Ground-state bootstrap of two coupled Kerr oscillators with two-photon driving

Bosonic modes a and b have, with no cut-off on the number of quanta,
  H = a†²a² + 2a†a − 2(a†² + a²) + 0.5b†²b² + 2b†b − 0.5(a†b + b†a).
Bound its lowest eigenvalue E₀ on both sides.

Bounds, including derived ones, are rounded outwards (lower ones down, upper ones up). Widths and growth factors come from the printed numbers, and keep two significant digits.

Means are taken in a ground state, averaged over (a, b) → (−a, −b) and complex conjugation, so they are real. The equations of motion are
  [a, H] = 2a†a² − 4a† + 2a − 0.5b
  [b, H] = b†b² − 0.5a + 2b
Stationarity, ⟨[O, H]⟩ = 0, gives
  O = a²: 4⟨a†a³⟩ + 6⟨a²⟩ − 8⟨a†a⟩ − ⟨ab⟩ − 4 = 0
  O = a†b: −2⟨a†b†a²⟩ + ⟨b†²ab⟩ − 0.5⟨a†a⟩ + 4⟨ab⟩ + 0.5⟨b†b⟩ = 0
  O = ab: 2⟨a†a²b⟩ + ⟨b†ab²⟩ − 0.5⟨a²⟩ + 4⟨ab⟩ − 4⟨b†a⟩ − 0.5⟨b²⟩ = 0
  O = b²: 2⟨b†b³⟩ − ⟨ab⟩ + 5⟨b²⟩ = 0
No operator lowers the ground energy, so ⟨O†[H, O]⟩ ≥ 0:
  O = a: −2⟨a†²a²⟩ + 4⟨a²⟩ − 2⟨a†a⟩ + 0.5⟨b†a⟩ ≥ 0
  O = a†: 2⟨a†²a²⟩ − 4⟨a²⟩ + 6⟨a†a⟩ − 0.5⟨b†a⟩ + 2 ≥ 0
  O = b: −⟨b†²b²⟩ + 0.5⟨b†a⟩ − 2⟨b†b⟩ ≥ 0
  O = b†: ⟨b†²b²⟩ − 0.5⟨b†a⟩ + 4⟨b†b⟩ + 2 ≥ 0
  O = a†a: 8⟨a²⟩ + 0.5⟨b†a⟩ ≥ 0
  O = a†b: 2⟨a†²b†a²b⟩ − ⟨a†b†²ab²⟩ + 0.5⟨a†b†a²⟩ − 4⟨b†a²b⟩ + 4⟨a†b†ab⟩ − 0.5⟨b†²ab⟩ − ⟨b†²b²⟩ + 0.5⟨b†a⟩ ≥ 0

For a short certificate, H equals −1.86 + Σ v†Gv, where the positive pivots of G's Gaussian elimination show that it is a sum of squares:
  v = (b², a², 1), G = [0.5, 0, −0.0202; 0, 1, −1.133; −0.0202, −1.133, 1.3042], pivots ≈ 0.50, 1.0, 0.020
    v†Gv = a†²a² + 0.5b†²b² − 1.133(a†² + a²) − 0.0202(b†² + b²) + 1.3042
  v = (b, a, b†, a†), G = [1.9812, −0.595, 0.0202, 0.153; −0.595, 1.463, −0.153, −0.867; 0.0202, −0.153, 0.0188, 0.095; 0.153, −0.867, 0.095, 0.537], pivots ≈ 2.0, 1.3, 0.0018, 1.5×10⁻⁴
    v†Gv = −0.867(a†² + a²) + 2a†a − 0.5(a†b + b†a) + 0.0202(b†² + b²) + 2b†b + 0.5558
So E₀ ≥ −1.86.

By themselves, squares O†O with O above degree 2 add nothing, since their leading terms can't cancel. They count in the rows that impose both ⟨O†O⟩ ≥ 0 and ⟨O†[H, O]⟩ ≥ 0. The table has the least and greatest ⟨H⟩ that the constraints allow, for all O up to a degree, from exactly checked semidefinite duals. The width between them is relative to 0.520, the best upper bound's gain over the best coherent state, whose energy is about −1.127.

constraints | free moments | lower | upper | width | seconds
squares only | 25 | −1.839 | none | — | 0.05
both, degree 2 | 35 | −1.831 | −1.251 | 1.1 | 0.1
both, degree 3 | 76 | −1.646863 | −1.6402 | 0.013 | 0.9
both, degree 4 | 138 | −1.646777176 | −1.646777169 | 1.3×10⁻⁸ | 8

A trial state with 30 oscillator states a mode gives E₀ ≤ −1.646777175. With constraints left out at degree 3, each bound's distance from the opposite end of the best interval, [−1.646777176, −1.646777175], grows by the factor in brackets:

restriction | lower | upper
O above degree 2 only annihilates | −1.742 (×1100) | −1.494 (×23)
O above degree 2 has at most one creation operator | −1.6481 (×15) | −1.628 (×2.9)
no O above degree 2 mixes modes | −1.6492 (×28) | −1.523 (×19)
⟨O†[H, O]⟩ ≥ 0 only to degree 2, stationarity kept | −1.64737 (×6.9) | −1.631 (×2.4)
⟨O†O⟩ only to degree 2 | −1.6533 (×76) | −1.539 (×16)

With ⟨H⟩ at most the trial state's energy, the constraints bound other means, beside uncertified values.

mean of | certified at degree 3 | an optimum with squares only
a†a | [0.65879, 0.65976] | 0.75
b†b | [0.01862, 0.01872] | 0.024
a†²a² | [1.0052, 1.0063] | 1.28
a†² + a² | [1.9483, 1.9498] | 2.27
a†b + b†a | [0.22135, 0.22196] | 0.27
a†b† + ab | [0.32410, 0.32464] | 0.41
a†b†ab | [0.02766, 0.02775] | 0.042

The best coherent state, rounded to a = 1 and b = 0.2, gives E₀ ≤ −1.119. On the Fock states |0, 0⟩, |1, 1⟩, |2, 0⟩, |3, 1⟩, |4, 0⟩,
  H = [0, 0, −2√2, 0, 0; 0, 4, −0.5√2, −2√6, 0; −2√2, −0.5√2, 6, 0, −4√3; 0, −2√6, 0, 14, −1; 0, 0, −4√3, −1, 20],
and the vector (1, 0.11, 0.55, 0.05, 0.18) gives E₀ ≤ −1.551. The ratio ⟨a†²a²⟩/⟨a†a⟩² is in [2.3093, 2.3187], so the quanta are bunched. The variance of i(a† − a) is in [0.3677, 0.3713], below the vacuum's 1. The covariance of a†a and b†b is positive, in [0.01530, 0.01549].